Spectral gap of a quantum graph with eight vertices and 13 wires

The wires are AB, AC, AD, BD, BE, BG, CD, CE, CG, EF, EG, FG, FH of length 1. The Hamiltonian is −d²/dx², with ψ continuous and outgoing slopes that add up to zero at each vertex, so λ₁ = 0. Bound the gap λ₂. Does deleting a wire raise it or lower it?

Bounds are rounded outwards (lower ones down, upper ones up). Percentages and ratios come from the printed bounds.

Cutting FH disconnects the graph, so rearrangement compares it only with an interval of the same length 13 (Nicaise): λ₂ ≥ π²/169 ≥ 0.0584.

From above, take ψ linear on each wire, with A = −4, B = −2, C = −2, D = −4, E = 1, F = 6, G = 1, H = 9.

wire | ℓ | ∫ψ′² | ∫ψ | ∫ψ²
AB | 1 | 4 | −3 | 28/3
AC | 1 | 4 | −3 | 28/3
AD | 1 | 0 | −4 | 16
BD | 1 | 4 | −3 | 28/3
BE | 1 | 9 | −1/2 | 1
BG | 1 | 9 | −1/2 | 1
CD | 1 | 4 | −3 | 28/3
CE | 1 | 9 | −1/2 | 1
CG | 1 | 9 | −1/2 | 1
EF | 1 | 25 | 7/2 | 43/3
EG | 1 | 0 | 1 | 1
FG | 1 | 25 | 7/2 | 43/3
FH | 1 | 9 | 15/2 | 57
all | 13 | 111 | −5/2 | 144

With its mean removed, λ₂ ≤ 111/(144 − (−5/2)²/13) = 5772/7463 ≤ 0.7735.

On all such functions, ∫ψ′² − 0.75∫ψ² has the diagonal (2.25, 3, 3, 2.25, 3, 2.25, 3, 0.75) and the off-diagonals −1.125 for ℓ = 1. Of its pivots 2.25, 2.44, 2.31, −1.35, 4.69, 1.98, 4.13, 0.034, one is negative, so these functions' gap exceeds 0.75. The rest of a general ψ vanishes at the vertices, adds its energy without a cross term, and costs at least π². By Cauchy–Schwarz, 1/λ₂ ≤ 1/0.75 + 1/π², so λ₂ ≥ 0.6970. Dividing the wires into equal elements, the same two arguments give:

length | nodes | lower | upper | width/upper | time
1 | 8 | 0.714 | 0.771 | 7.4% | 2 ms
1/2 | 21 | 0.722 | 0.737 | 2.0% | 2 ms
1/4 | 47 | 0.7248 | 0.7282 | 0.47% | 4 ms
1/8 | 99 | 0.72529 | 0.72613 | 0.12% | 9 ms

On a wire of length ℓ, a solution of energy k² is fixed by its end values, which allows an exact count. The number of levels below k² is Σ⌊kℓ/π⌋ plus the number of negative Gaussian pivots of the vertex matrix with diagonal Σ cot kℓ and off-diagonals −1/sin kℓ.

Here every kℓ is below π, so only the pivots count.

k | pivots, A to H | count
0.85172 | 2.63, 2.83, 2.67, −1.76, 5.32, 2.29, 4.64, 3.5×10⁻⁵ | 1
0.85173 | 2.63, 2.83, 2.67, −1.76, 5.32, 2.29, 4.64, −4.1×10⁻⁶ | 2

The count alone gives 0.725426 ≤ λ₂ ≤ 0.725444, and its lower bound is 12 times the first one.

Deleting a wire removes both a connection and some length. The same count is repeated for each wire that lies on a loop.

deleted | trial ψ at its vertices | new λ₂ ≥ | new λ₂ ≤ | change of midpoint
EF | 1, 6 | 0.52683 | 0.52684 | −27%
FG | 6, 1 | 0.52683 | 0.52684 | −27%
BE | −2, 1 | 0.61445 | 0.61446 | −15%
BG | −2, 1 | 0.61445 | 0.61446 | −15%
CE | −2, 1 | 0.61445 | 0.61446 | −15%
CG | −2, 1 | 0.61445 | 0.61446 | −15%
AB | −4, −2 | 0.71599 | 0.71600 | −1.3%
AC | −4, −2 | 0.71599 | 0.71600 | −1.3%
BD | −2, −4 | 0.71599 | 0.71600 | −1.3%
CD | −2, −4 | 0.71599 | 0.71600 | −1.3%
AD | −4, −4 | 0.80161 | 0.80162 | +11%
EG | 1, 1 | 0.73442 | 0.73443 | +1.2%

Among these, the largest rise is 11%, for AD, and the largest fall is 27%, for EF or FG.